Three charges in a plane: a lower bound from the local energy, built term by term

Particles 1, 2 and 3 move in the xy plane with masses 1, 4 and 2 and charges −1, −1 and 2, and their centre of mass is at rest. The distances of 1 and 2 from 3 are a and b, and from each other u. Throughout, ∇² stands for Σ∇ᵢ²/mᵢ and ∇f·∇g for Σ∇ᵢf·∇ᵢg/mᵢ, summed over the moving particles. E is the ground-state energy. In units with ħ = 1, in which the Coulomb energy of unit charges at unit distance is 1,
  H = −∇²/2 + V, with V = −2/a − 2/b + 1/u.
A large variational calculation gives E ≈ −12.6673 (computed), and the continuum starts at −32/3. The task is to prove a lower bound without a basis set.

The configurations are |a − b| ≤ u ≤ a + b. The cosines of the triangle's angles at 1, 2 and 3 are c₁ = (a² + u² − b²)/(2au), c₂ = (b² + u² − a²)/(2bu) and c = (a² + b² − u²)/(2ab). The lowest state is unique and has no nodes, so it is a function of a, b and u. With Δ = ∇²,
  |∇a|² = 3/2, |∇b|² = 3/4, |∇u|² = 5/4, ∇a·∇b = c/2, ∇a·∇u = c₁, ∇b·∇u = c₂/4, Δa = 3/(2a), Δb = 3/(4b), Δu = 5/(4u).

The local energy of φ = exp(−S) is
  W = Hφ/φ = V + ΔS/2 − |∇S|²/2.
For any state ψ of this form, integration by parts gives ⟨ψ|H − W|ψ⟩ = ∫|∇ψ − ψ∇φ/φ|²/2 ≥ 0, so E ≥ inf W (Barta's inequality). Here S must be finite inside the region. It may have cusps, but no kink across a surface, which would add a delta function to W. W is concave in the coefficients of S, so optimizing them is a convex problem with one constraint for each configuration, and only a few constraints are active. Adding a multiple of f to S changes W at the rate Δf/2 − ∇S·∇f. It can raise the best bound by at most its coefficient times the sum of these rates, weighted by the active constraints' Lagrange multipliers. Limits are for ε → 0⁺. Where W diverges, the constraint is that its leading coefficient is not negative, and the rates are those of that coefficient. The rates use the printed coefficients. Multipliers and optimized values are only computed. The multipliers add up to 1, apart from those where W diverges, and negligible ones are left out. “Proved” means that W ≥ the bound, with its denominators cleared, was verified rigorously for all configurations by Bernstein subdivision. Proved bounds are rounded down, and the gaps and their percentages come from the bounds and E as printed.

Start with S = αa + βb + γu, for which
  W = (3α − 8)/(4a) + (3β − 16)/(8b) + (5γ + 8)/(8u) − 3α²/4 − 3β²/8 − 5γ²/8 − αβc/2 − αγc₁ − βγc₂/4.
With γ = 0, β = 5.34 and α = 2.7, E ≥ −23.4 is proved, which leaves a gap of 11 to the computed E.
At the optimum, the active constraints are:
  (1) a = 1/ε + 0.5, b = 0.5, u = 1/ε (particle 1 far away, in line on the same side of 3): W → −3α²/4 − αβ/2 − αγ − 3β²/8 + βγ/4 − 5γ²/8 + 3β/4 − 4, multiplier 0.5
  (2) a = 0.5, b = 1/ε + 0.5, u = 1/ε (particle 2 far away, in line on the same side of 3): W → −3α²/4 − αβ/2 + αγ − 3β²/8 − βγ/4 − 5γ²/8 + 3α/2 − 4, multiplier 0.5
  (3) a = 0.5 + ε, b = ε, u = 0.5 (particle 2 at 3, in line on the same side of 3): εW → 3β/8 − 2, multiplier 13
  (4) a = ε, b = 0.5 + ε, u = 0.5 (particle 1 at 3, in line on the same side of 3): εW → 3α/4 − 2, multiplier 7.9
Constraint (1) lies on a = 1/ε + ℓ, b = ℓ, u = 1/ε for some ℓ, where
  W → (3β − 16)/(8ℓ) − 3(α + β/3 + 2γ/3)²/4 − 7(β − γ)²/24.

Each new term comes from a scan of simple ones, with constants sized from the variational wave function. Every candidate in turn is added, with all the coefficients roughly optimized, and one is picked by how much of the gap it closes, with a penalty for a long Δf. The other candidates shown are sampled afterwards, favouring those that gain, but leaving out any that beat it or nearly tie. Pairs of the candidates shown are tried too, though some may be skipped. A pair is kept only if it looks clearly better than those tried that include the term picked and have no tiny coefficient. The search also tries dropping a term that it added earlier, or changing any constant in it. These tries are reported only when they are adopted.

Round 1. About 180 candidates are tried for a term δf, including these:
  f = ab/(a + b + u), Δf = (a⁴ − 2a³b + 3a³u + 4a²u² − 8ab³ − 4abu² + 4b⁴ + 6b³u + 4b²u² − 2u⁴)/(4abu(a + b + u)²).
  f = 1/(2 + a + b), Δf = −3/(2a(2 + a + b)²) − 3/(4b(2 + a + b)²) + (9 + 4c)/(2(2 + a + b)³).
  f = (a − b)²/(0.3 + a + b), Δf = 3(a − b)/(a(0.3 + a + b)) − 3(a − b)/(2b(0.3 + a + b)) + (9 − 4c)/(2(0.3 + a + b)) − 3(a − b)²/(2a(0.3 + a + b)²) − 3(a − b)²/(4b(0.3 + a + b)²) − 3(a − b)/(0.3 + a + b)² + (9 + 4c)(a − b)²/(2(0.3 + a + b)³).
  f = a²/(b + u), Δf = 6/(b + u) − 3a²/(4b(b + u)²) − 5a²/(4u(b + u)²) − 2a(c + 2c₁)/(b + u)² + a²(4 + c₂)/(b + u)³.
  f = 1/(1 + a + b), Δf = −3/(2a(1 + a + b)²) − 3/(4b(1 + a + b)²) + (9 + 4c)/(2(1 + a + b)³).
One more from the sample is left out, because its weighted sum of rates is unreliable.
With all the coefficients optimized again:
  f | rates at (1), (2), (3), (4) | weighted sum | best δ | bound
  ab/(a + b + u) | −2.3, −2.6, 0.19, 0.38 | 3.0 | 1.4 | −20.4
  1/(2 + a + b) | 0, 0, −0.06, −0.12 | −1.7 | no gain (meaning under about 1% of what is left to gain)
  (a − b)²/(0.3 + a + b) | 7.1, 10, −0.62, −1.2 | −9.0 | no gain
  a²/(b + u) | −7.5, 0, −0.38, 0 | −8.7 | −0.54 | −20.2
  1/(1 + a + b) | 0, 0, −0.17, −0.33 | −4.8 | no gain
Some of their pairs, including the one that looked best, as δf + ηg:
  f | g | best δ, η | bound
  1/(2 + a + b) | a²/(b + u) | −2.5, −0.96 | −17.9
  a²/(b + u) | 1/(1 + a + b) | −0.95, −0.72 | −17.6
  ab/(a + b + u) | 1/(1 + a + b) | 3.5, −1.1 | −16.0
  ab/(a + b + u) | a²/(b + u) | 0.82, −0.32 | −19.5
Keep ab/(a + b + u) and 1/(1 + a + b), so that S = αa + βb + γu + δab/(a + b + u) + η/(1 + a + b).
With η = −1.1, δ = 3.53, γ = 1.3, β = 3.6 and α = 0.91, E ≥ −16.1 is proved, which leaves a gap of 3.4.
At the optimum, the active constraints are:
  (1) a = 0.547, b = 0.113, u = 0.442 (19° apart as seen from 3): multiplier 0.8
  (2) a = 0.055, b = 0.059, u = 0.114 (in line on opposite sides of 3): multiplier 0.2
  (3) a = ε, b = 1/ε + ε, u = 1/ε (particle 1 at 3, particle 2 far away, in line on the same side of 3): εW → 3α/4 + 3δ/8 − 2, multiplier 1.7
  (4) a = 1/ε + ε, b = ε, u = 1/ε (particle 2 at 3, particle 1 far away, in line on the same side of 3): εW → 3β/8 + 3δ/16 − 2, multiplier 0.88

Round 2. About 170 candidates are tried for a term ζf, including these:
  f = abu/(0.5 + a + b + u)³.
  f = ab/(0.3 + a + b)², Δf = 3a/(4b(0.3 + a + b)²) + 3b/(2a(0.3 + a + b)²) + c/(0.3 + a + b)² − a(9 + 4c)/(2(0.3 + a + b)³) − b(9 + 2c)/(0.3 + a + b)³ + 3ab(9 + 4c)/(2(0.3 + a + b)⁴).
  f = u²/(a + b), Δf = 5/(a + b) − 3u²/(2a(a + b)²) − 3u²/(4b(a + b)²) − u(4c₁ + c₂)/(a + b)² + u²(9 + 4c)/(2(a + b)³).
  f = a²/(1 + a + b + u), Δf = 6/(1 + a + b + u) − 3a²/(4b(1 + a + b + u)²) − 5a²/(4u(1 + a + b + u)²) − a(15 + 4c + 8c₁)/(2(1 + a + b + u)²) + a²(7 + 2c + 4c₁ + c₂)/(1 + a + b + u)³.
  f = b²/(5 + a + b + u), Δf = 3/(5 + a + b + u) − 3b²/(2a(5 + a + b + u)²) − 5b²/(4u(5 + a + b + u)²) − b(15 + 8c + 4c₂)/(4(5 + a + b + u)²) + b²(7 + 2c + 4c₁ + c₂)/(5 + a + b + u)³.
  f = (a − b)²/(2 + u)², Δf = 3(a − b)/(a(2 + u)²) − 3(a − b)/(2b(2 + u)²) + (9 − 4c)/(2(2 + u)²) − 5(a − b)²/(2u(2 + u)³) + 2(a − b)(c₂ − 4c₁)/(2 + u)³ + 15(a − b)²/(2(2 + u)⁴).
  f = (u − a)/(0.3 + a + u), Δf = −3/(2a(0.3 + a + u)) + 5/(4u(0.3 + a + u)) − 3(u − a)/(2a(0.3 + a + u)²) − 5(u − a)/(4u(0.3 + a + u)²) + 1/(2(0.3 + a + u)²) + (11 + 8c₁)(u − a)/(2(0.3 + a + u)³).
With all the coefficients optimized again:
  f | rates at (1), (2), (3), (4) | weighted sum | best ζ | bound
  abu/(0.5 + a + b + u)³ | −0.15, 0.029, 0, 0 | −0.11 | −13 | −15.26
  ab/(0.3 + a + b)² | −1.3, −0.88, 0, 0 | −1.2 | −1.3 | −15.17
  u²/(a + b) | 4.9, −14, −0.75, −0.38 | −0.49 | no gain
  a²/(1 + a + b + u) | −1.8, 2.1, 0, −0.094 | −1.1 | −1.1 | −15.21
  b²/(5 + a + b + u) | 0.071, 0.22, −0.19, 0 | −0.22 | −0.96 | −15.92
  (a − b)²/(2 + u)² | −0.38, 0.71, 0, 0 | −0.16 | −1.1 | −15.88
  (u − a)/(0.3 + a + u) | 3.0, −23, 0, 0 | −2.2 | −0.50 | −15.46
Keep ab/(0.3 + a + b)², so that S = αa + βb + γu + δab/(a + b + u) + η/(1 + a + b) + ζab/(0.3 + a + b)².
With ζ = −1.3, η = −1.6, δ = 4.9, γ = 1.2, β = 3.26 and α = 0.6, E ≥ −15.3 is proved, which leaves a gap of 2.6.
At the optimum, the active constraints are:
  (1) a = 0.437, b = 0.152, u = 0.351 (47° apart as seen from 3): multiplier 0.88
  (2) a = 0.043, b = 0.05, u = 0.093 (in line on opposite sides of 3): multiplier 0.12
  (3) a = 1 + ε, b = ε, u = 1 (particle 2 at 3, in line on the same side of 3): εW → 3β/8 + 3δ/16 + 75ζ/338 − 3η/32 − 2, multiplier 3.1
  (4) a = ε, b = 1 + ε, u = 1 (particle 1 at 3, in line on the same side of 3): εW → 3α/4 + 3δ/8 + 75ζ/169 − 3η/16 − 2, multiplier 1.4

Round 3. About 170 candidates are tried for a term κf, including these:
  f = ln(1 + a + u), Δf = 3/(2a(1 + a + u)) + 5/(4u(1 + a + u)) − (11 + 8c₁)/(4(1 + a + u)²).
  f = ln(1 + u²), Δf = 5/(1 + u²)².
  f = abu/(5 + a + b + u)³.
  f = a²/(1 + a + b + u).
  f = u/(2 + a + b), Δf = 5/(4u(2 + a + b)) − (4c₁ + c₂)/(2(2 + a + b)²) − 3u/(2a(2 + a + b)²) − 3u/(4b(2 + a + b)²) + u(9 + 4c)/(2(2 + a + b)³).
  f = u²/(0.5 + u), Δf = 5(2 + 3u + 2u²)/(1 + 2u)³.
With all the coefficients optimized again:
  f | rates at (1), (2), (3), (4) | weighted sum | best κ | bound
  ln(1 + a + u) | −2.8, 13, 0, 0.38 | −0.37 | −0.79 | −15.04
  ln(1 + u²) | 0.70, 1.5, 0, 0 | 0.80 | 1.2 | −14.39
  abu/(5 + a + b + u)³ | −0.0020, 0.00068, 0.0011, 0.0022 | 0.0048 | 140 | −14.88
  a²/(1 + a + b + u) | −0.96, 2.2, −0.042, 0 | −0.71 | −0.59 | −14.84
  u/(2 + a + b) | 0.11, 0.11, −0.042, −0.083 | −0.14 | −1.5 | −15.04
  u²/(0.5 + u) | 0.33, 2.0, 0, 0 | 0.53 | 1.5 | −14.66
Keep ln(1 + u²), so that S = αa + βb + γu + δab/(a + b + u) + η/(1 + a + b) + ζab/(0.3 + a + b)² + κ ln(1 + u²).
With κ = 1.2, ζ = −1.3, η = −1.9, δ = 5.1, γ = 0.27, β = 3.13 and α = 0.42, E ≥ −14.43 is proved, which leaves a gap of 1.8.
At the optimum, the active constraints are:
  (1) a = 0.37, b = 0.13, u = 0.28 (38° apart as seen from 3): multiplier 0.42
  (2) a = 0.76, b = 0.18, u = 0.68 (57° apart as seen from 3): multiplier 0.23
  (3) a = 1.04, b = 0.038, u = 1.078 (in line on opposite sides of 3): multiplier 0.18
  (4) a = 0.17, b = 0.16, u = 0.17 (62° apart as seen from 3): multiplier 0.08
  (5) a = 1/ε, b = 2/ε, u = 1/ε (both far away, in line on the same side of 3): W → −3α²/4 − αβ/2 + αγ − 3αδ/4 − 3β²/8 − βγ/4 − βδ/4 − 5γ²/8 + γδ/2 − 3δ²/16, multiplier 0.05
  (6) a = 0.027, b = 0.027, u = 0.054 (in line on opposite sides of 3): multiplier 0.04
  (7) a = ε, b = 1.3 + ε, u = 1.3 (particle 1 at 3, in line on the same side of 3): εW → 3α/4 + 3δ/8 + 195ζ/512 − 75η/529 − 2, multiplier 1.5

Round 4. About 170 candidates are tried for a term νf, including these:
  f = (a − b)/(0.2 + u), Δf = 3/(2a(0.2 + u)) − 3/(4b(0.2 + u)) − 5(a − b)/(4u(0.2 + u)²) + (c₂ − 4c₁)/(2(0.2 + u)²) + 5(a − b)/(2(0.2 + u)³).
  f = a²/(0.5 + a), Δf = 6/(0.5 + a) − 15a/(2(0.5 + a)²) + 3a²/(0.5 + a)³.
  f = ln(0.1 − a + b + u), Δf = −3/(2a(0.1 − a + b + u)) + 3/(4b(0.1 − a + b + u)) + 5/(4u(0.1 − a + b + u)) − (7 − 2c − 4c₁ + c₂)/(2(0.1 − a + b + u)²).
  f = (a − b)²/(1 + a + b)², Δf = 3(a − b)/(a(1 + a + b)²) − 3(a − b)/(2b(1 + a + b)²) + (9 − 4c)/(2(1 + a + b)²) − 3(a − b)²/(a(1 + a + b)³) − 3(a − b)²/(2b(1 + a + b)³) − 6(a − b)/(1 + a + b)³ + 3(9 + 4c)(a − b)²/(2(1 + a + b)⁴).
  f = (u − a)/(0.3 + a + u).
With all the coefficients optimized again:
  f | best ν | bound
  (a − b)/(0.2 + u) | no gain
  a²/(0.5 + a) | −0.24 | −14.22
  ln(0.1 − a + b + u) | −0.0036 | −14.35
  (a − b)²/(1 + a + b)² | −0.95 | −13.89
  (u − a)/(0.3 + a + u) | −0.29 | −14.11
Keep (a − b)²/(1 + a + b)², so that S = αa + βb + γu + δab/(a + b + u) + η/(1 + a + b) + ζab/(0.3 + a + b)² + κ ln(1 + u²) + ν(a − b)²/(1 + a + b)².
With ν = −0.9, κ = 1, ζ = −1.8, η = −1.9, δ = 4.3, γ = 0.3, β = 3.22 and α = 0.55, E ≥ −13.95 is proved, which leaves a gap of 1.3.

So far, S = 0.55a + 3.22b + 0.3u + 4.3ab/(a + b + u) − 1.9/(1 + a + b) − 1.8ab/(0.3 + a + b)² + ln(1 + u²) − 0.9(a − b)²/(1 + a + b)²
gives E ≥ −13.95. The gap is 12% of the first one, and 64% of the binding energy. Optimized, all the terms give −13.89, and leaving out one that was added earlier would give:
  without ab/(a + b + u): −23.1
  without 1/(1 + a + b): −20.4
  without ab/(0.3 + a + b)²: −15.3
  without ln(1 + u²): −14.66

The search went further. Those steps are left out, as each gained little or was not proved, but they did lead to a better bound. The best one proved is E ≥ −13.75, which leaves a gap of 1.1, and comes from
  S = 0.5a + 3.16b − 0.5u + 4.37ab/(a + b + u) − 2/(1 + a + b) − 1.97ab/(0.3 + a + b)² + 0.86 ln(1 + u²) − 1.1(a − b)²/(1 + a + b)² + 0.9u²/(0.2 + u).